Moment hierarchy for the transverse-field Ising ferromagnet on the CdSO₄ net, J = (−1, −1), h = 2

Spins 1/2 with Pauli matrices X, Y, Z sit on the infinite CdSO₄ net (layers of parallel chains, stacked crosswise). Its 3D cell has two sites (A1, A2), and A1(1,0,0) is A1 shifted by (1,0,0) cells. Each cell's four bonds form two symmetry classes:
class 1, J₁ = −1: A1–A1(1,0,0), A2–A2(0,1,0) (making chains)
class 2, J₂ = −1: A1–A2, A1–A2(0,0,1) (making chains)
H = Σ J ZᵢZⱼ − h Σ Xᵢ counts each bond once, with h = 2. Bound the ground-state energy per site, e.

Bounds and proved ranges are rounded outwards (lower ends down, upper ends up). Gaps and percentages come from the printed numbers.

Let z₁, z₂ be the means of ⟨ZZ⟩ over each class and x that of ⟨X⟩ over the sites. Then e = −z₁ − z₂ − 2x. Squares give a first bound. Products are symmetrized, so that anticommuting strings cancel, and a string outside H is bounded by ±1.
Call A1 site 0 and A1(1,0,0), A1(−1,0,0), A2, A2(0,0,1) sites 1 to 4, with T₁ = Z₀Z₁+Z₀Z₂, T₂ = Z₀Z₃+Z₀Z₄ and T₃ = X₀. For V = −1.41 + 0.25 T₁ + 0.25 T₂ + T₃,
  0 ≤ V² = 1.9881 − 0.705 T₁ − 0.705 T₂ − 2.82 T₃ + 0.0625 T₁² + 0.125 T₁T₂ + 0.5 T₁T₃ + 0.0625 T₂² + 0.5 T₂T₃ + T₃².
On average T₁ = 2z₁, T₂ = 2z₂, T₃ = x, T₁² ≤ 4, T₁T₂ ≤ 4, T₁T₃ = 0, T₂² ≤ 4, T₂T₃ = 0 and T₃² = 1, so −1.41 z₁ − 1.41 z₂ − 2.82 x ≥ −3.9881.
Multiplying by 0.7092 gives e ≥ −2.82837 + R, with the remainder R = −0.00003 z₁ − 0.00003 z₂ − 0.00006 x (rounded away from zero). Since z₁ ≤ 1, z₂ ≤ 1 and x ≤ 1, R ≥ −0.00012. So e ≥ −2.8285.

Any state bounds e from above. These repeat a unit along the given cell vectors, perhaps with commuting or disjoint gates on top, so that interval arithmetic can evaluate them on the infinite lattice.
optimized unit | repeated by | e ≤
two unentangled spins | (1,0,0) (0,1,0) (0,0,1) | −2.5 + 10⁻⁶
two spins with 4 commuting gates exp(−iθSᶻSᶻ), one a bond, in local axes | (1,0,0) (0,1,0) (0,0,1) | −2.5104
one 16-site cluster | (2,0,0) (0,2,1) (0,2,−1) | −2.5065
one 16-site cluster joined by four 4-site gates | (2,0,0) (0,2,1) (0,2,−1) | −2.5110

The matrix ⟨P†Q⟩ over any list of operators is positive semidefinite in every state. A ground state averaged over symmetries keeps its energy, so entries can be equated under translations and 16 point operations, and many vanish or coincide by spin symmetries and time reversal. Optimizing over the remaining entries, or moments, is a semidefinite program, whose dual certificate is verified in interval arithmetic. The list is centred on A1, with 1 included, and reach is the sum of an operator's sites' distances from the centre, in bonds. For example, with A1, A1(1,0,0), A2, A1(−1,0,0) as sites 0 to 3, the matrix's real part includes
P \ Q | Z₀ | Z₁ | Z₂ | Z₃ | iY₀
Z₀ | 1 | z₁ | z₂ | z₁ | x
Z₁ | z₁ | 1 | ⟨Z₁Z₂⟩ | ⟨Z₁Z₃⟩ | 0
Z₂ | z₂ | ⟨Z₁Z₂⟩ | 1 | ⟨Z₁Z₂⟩ | 0
Z₃ | z₁ | ⟨Z₁Z₃⟩ | ⟨Z₁Z₂⟩ | 1 | 0
iY₀ | x | 0 | 0 | 0 | 1

rung | operators added (how many) | moments | e ≥ | relative gap to −2.5110 | uncertified z₁, z₂, x | seconds
1 | X, Y, Z to reach 1 (15); H's own bond strings to reach 1 (4) | 20 | −2.6130 | 4.1% | 0.71, 0.71, 0.60 | <0.1
2 | X, Y, Z to reach 2 (51); H's own bond strings to reach 3 (16) | 118 | −2.5546 | 1.7% | 0.72, 0.72, 0.55 | <0.1
3 | other Pauli strings on bonds to reach 1 (32) | 203 | −2.5289 | 0.71% | 0.72, 0.72, 0.55 | 0.1
4 | products of spins two steps apart to reach 2 (162) | 746 | −2.5204 | 0.37% | 0.72, 0.72, 0.54 | 1
5 | three-spin products to reach 2 (162) | 831 | −2.5173 | 0.25% | 0.72, 0.72, 0.54 | 3
6 | X, Y, Z to reach 3 (141); H's own bond strings to reach 5 (52); other Pauli strings on bonds to reach 3 (128) | 3780 | −2.5140 | 0.12% | 0.73, 0.73, 0.53 | 20
Three-spin products live on connected triples.

Starting from rung 5's −2.5173, each group of operators is either dropped or extended by one shell, and the extensions' gains were used to choose rung 6:
operators | e ≥ if dropped | next reach (how many) | moments | e ≥ if extended
X, Y, Z | −2.5175 | 3 (141) | 2122 | −2.5151
H's own bond strings | −2.5184 | 5 (52) | 1468 | −2.5173
other Pauli strings on bonds | −2.5176 | 3 (128) | 2114 | −2.5155
products of spins two steps apart | −2.5214 | not run | – | –
three-spin products | −2.5204 | 3 (486) | 2812 | −2.5148
Dropping products of spins two steps apart costs most, 0.0041 or 65% of that rung's gap. Of the extensions that were run, that of three-spin products gains most, 0.0025 or 40% of that rung's gap. Adding other Pauli strings on bonds gained 0.0257 at first, but only 0.0003 of that is lost by dropping them now.

Rung 6 raises the −2.8285 worked out above to −2.5140, with a separate certificate that isn't printed. So −2.5140 ≤ e ≤ −2.5110, which is 0.0110 to 0.0140 below the unentangled state's −2.5. Quantum Monte Carlo on 1200 sites at temperature 1/10 gives an uncertified −2.5116 ± 0.0005. Minimizing and maximizing a mean under rung 5 and e ≤ −2.5110 bounds it too.
symmetry-averaged mean | rung 6, uncertified | best trial state | proved range
z₁ | 0.728 | 0.733 | 0.653 to 0.781
z₂ | 0.728 | 0.733 | 0.653 to 0.781
x | 0.529 | 0.523 | 0.475 to 0.601
ZZ on A1–A2(1,0,0) (2 steps) | 0.714 | not run | 0.631 to 0.773
ZZ on A1–A1(0,0,1) (2 steps) | 0.714 | not run | 0.627 to 0.775
ZZ on A1–A1(0,1,0) (3 steps) | 0.713 | not run | 0.616 to 0.779
ZZ on A1–A2(1,1,0) (3 steps) | 0.712 | not run | not run
ZZ on A1–A1(1,1,0) (4 steps) | 0.714 | not run | not run

At other values of h, rung 5 and a state with commuting gates, its repeating unit and angles chosen afresh for each row, give these bounds, beside the rung's uncertified means:
h | e ≥ | e ≤ | relative gap | z₁ | z₂ | x | ZZ on A1–A2(1,0,0)
0.5 | −2.0313 | −2.0312 | 0.0049% | 0.98 | 0.98 | 0.13 | 0.98
1 | −2.1259 | −2.1256 | 0.014% | 0.94 | 0.94 | 0.25 | 0.94
1.5 | −2.2863 | −2.2845 | 0.079% | 0.85 | 0.85 | 0.39 | 0.85
2.5 | −2.8260 | −2.8071 | 0.67% | 0.54 | 0.54 | 0.70 | 0.50
3 | −3.2152 | −3.1802 | 1.1% | 0.33 | 0.33 | 0.85 | 0.26
4 | −4.1355 | −4.1204 | 0.37% | 0.15 | 0.15 | 0.96 | 0.07